⁴⁹Sc in the f7/2–p3/2 shell model with a Gaussian force

⁴⁹Sc is modelled as one proton and eight neutrons outside an inert ⁴⁰Ca core, in the finite basis of the orbits 0f7/2 and 1p3/2 at ε = 0 and 2.1 MeV. They interact only through the force v exp(−r₁₂²/(0.6 b)²), for oscillator orbitals of length b, with v = −72, −48, 24 and 120 MeV in triplet-even, singlet-even, triplet-odd and singlet-odd states. Bound the ground-state energy E, the lowest of 579 levels.

Bounds are rounded outwards (lower ones down, upper ones up). Gaps come from the printed numbers.

Diagonal elements of the interaction V, in MeV:
f7/2–f7/2, J = 0…7: −1.25, −0.13, −0.25, −0.30, −0.12, −0.52, −0.06, −1.36
f7/2–p3/2, J = 2…5: 0.03, −0.53, 0.03, −1.27 (T = 0) and −0.49, 0.07, −0.15, 0.13 (T = 1)
p3/2–p3/2, J = 0…3: −0.98, −0.49, −0.16, −1.24
Between J = 0 pairs in f7/2, p3/2, V ≈ [−1.25, −0.50; −0.50, −0.98].

Average over all determinants of protons (f7/2)¹, neutrons (f7/2)⁸. Pair counts times means of the unrounded V, isospin 0 then 1, are 4.5·(−0.7951) + 31.5·(−0.1541) for f7/2–f7/2. With Σε = 0, this centroid gives E ≤ −8.43.

H is the sum over 36 pairs of V + (ε₁ + ε₂)/8, whose lowest eigenvalues, with their (J, T), are at least −1.493 (0, 1), −1.360 (7, 0), −1.325 (5, 0) and −1.039 (3, 0). So E ≥ 36·(−1.493) ≥ −53.75. By Sasaki's bound one pair state holds at most (9 − 1)/2 = 4 pairs, so filling the multiplets gives E ≥ 12·(−1.493) + 24·(−1.360) ≥ −50.56.

Minimizing ⟨H⟩ over two-body density matrices that obey necessary conditions gives a lower bound. Coupled to good angular momentum, the matrix has 30 entries, with ⟨T²⟩ ≥ 63/4. D, Q and G require ⟨O†O⟩ ≥ 0 for O = aa, a†a† and a†a, and T1 and T2 require ⟨O†O + OO†⟩ ≥ 0 for a†a†a† and a†a†a, in blocks labelled by the rank and isospin of O. Where a row's optimum clearly violates a block not yet imposed, one is named. The last row gives up isospin averaging, to fix exactly Z = 1 valence proton.
conditions | blocks, largest size | E ≥ | gap | violated eigenvalue | time
D | 12, 3 | −53.727 | 2750% | G(1, 0): −3.2 | 20 ms
DQ | 24, 3 | −53.727 | 2750% | G(1, 0): −3.2 | 30 ms
DG | 28, 4 | −11.373 | 167% | Q(1, 0): −0.082 | 40 ms
DQG | 40, 4 | −11.279 | 161% | T2(5/2, 1/2): −0.11 | 40 ms
+T1 | 58, 12 | −10.521 | 115% | T2(7/2, 1/2): −0.084 | 0.1 s
+T2 | 79, 34 | −9.700 | 65% | – | 0.3 s
+sharp Z | 86, 68 | −8.659 | 1.5% | – | 2 s
From above, Hartree–Fock (0.2 s) gives −8.472 and diagonalization (579 states, 40 ms) gives −8.635. So −8.659 ≤ E ≤ −8.635 MeV, with the lower bound from the +sharp Z row, whose own certificate isn't printed. Gaps to that upper bound are shares of 1.64 MeV, the depth of V's lowest eigenvalue.

In the trial state, the DQG certificate's squares make up its gap of 2.644 MeV (D 59%, G 40%, Q 1%). Of its 16 G blocks, these matter most. Listed, from unrounded values, are the lowest eigenvalue at the DQ optimum, the MeV lost if the block is dropped, its squares' value in the trial state, and the main transitions in its leading square.
block | eigenvalue | loss | value | transitions
(5, 0) | −3.18 | 2.2 | 0.33 | 67% p3/2→f7/2, 28% f7/2→f7/2, 5% f7/2→p3/2
(7, 0) | −3.18 | 0.77 | 0.51 | 100% f7/2→f7/2
(3, 0) | −3.18 | 0.56 | 0.08 | 86% p3/2→p3/2, 14% f7/2→f7/2
(2, 1) | −0.51 | 0.10 | 0.05 | 82% p3/2→f7/2, 15% p3/2→p3/2

The orbits' occupations (uncertified), and the number of pairs in the fullest J = 0 isotriplet, with I the total spin:
optimum | f7/2 | p3/2 | pairs | ⟨I²⟩
DQ | 7.27 | 1.73 | 36.00 | −847.0
DQG | 8.37 | 0.63 | 1.71 | 20.7
+T1 | 8.01 | 0.99 | 2.07 | 0.4
+T2 | 8.76 | 0.24 | 1.58 | 0.3
Hartree–Fock | 8.98 | 0.02 | 1.12 | 15.9
diagonalization | 8.91 | 0.09 | 1.14 | 15.8
The +T2 optimum is still no state, as an odd number of nucleons has ⟨I²⟩ ≥ 3/4.

Neighbouring nuclei, with the same H, have these two lower bounds and upper bound:
nucleus | DQG | +T2, proton number fixed exactly | E ≤
⁴⁷Sc | −9.10 | −7.13 | −6.92
⁴⁸Sc | −10.26 | −7.74 | −7.39
⁴⁹Sc | −11.28 | −8.66 | −8.63
⁵⁰Sc | −11.18 | −7.59 | −7.49
⁵¹Sc | −10.61 | −6.99 | −6.94
Removing a neutron from ⁴⁹Sc changes E by 0.89 to 1.27 MeV. E(⁴⁸Sc) + E(⁵⁰Sc) − 2E(⁴⁹Sc) is between 1.93 and 2.44, so ⁴⁹Sc lies below its neighbours' mean.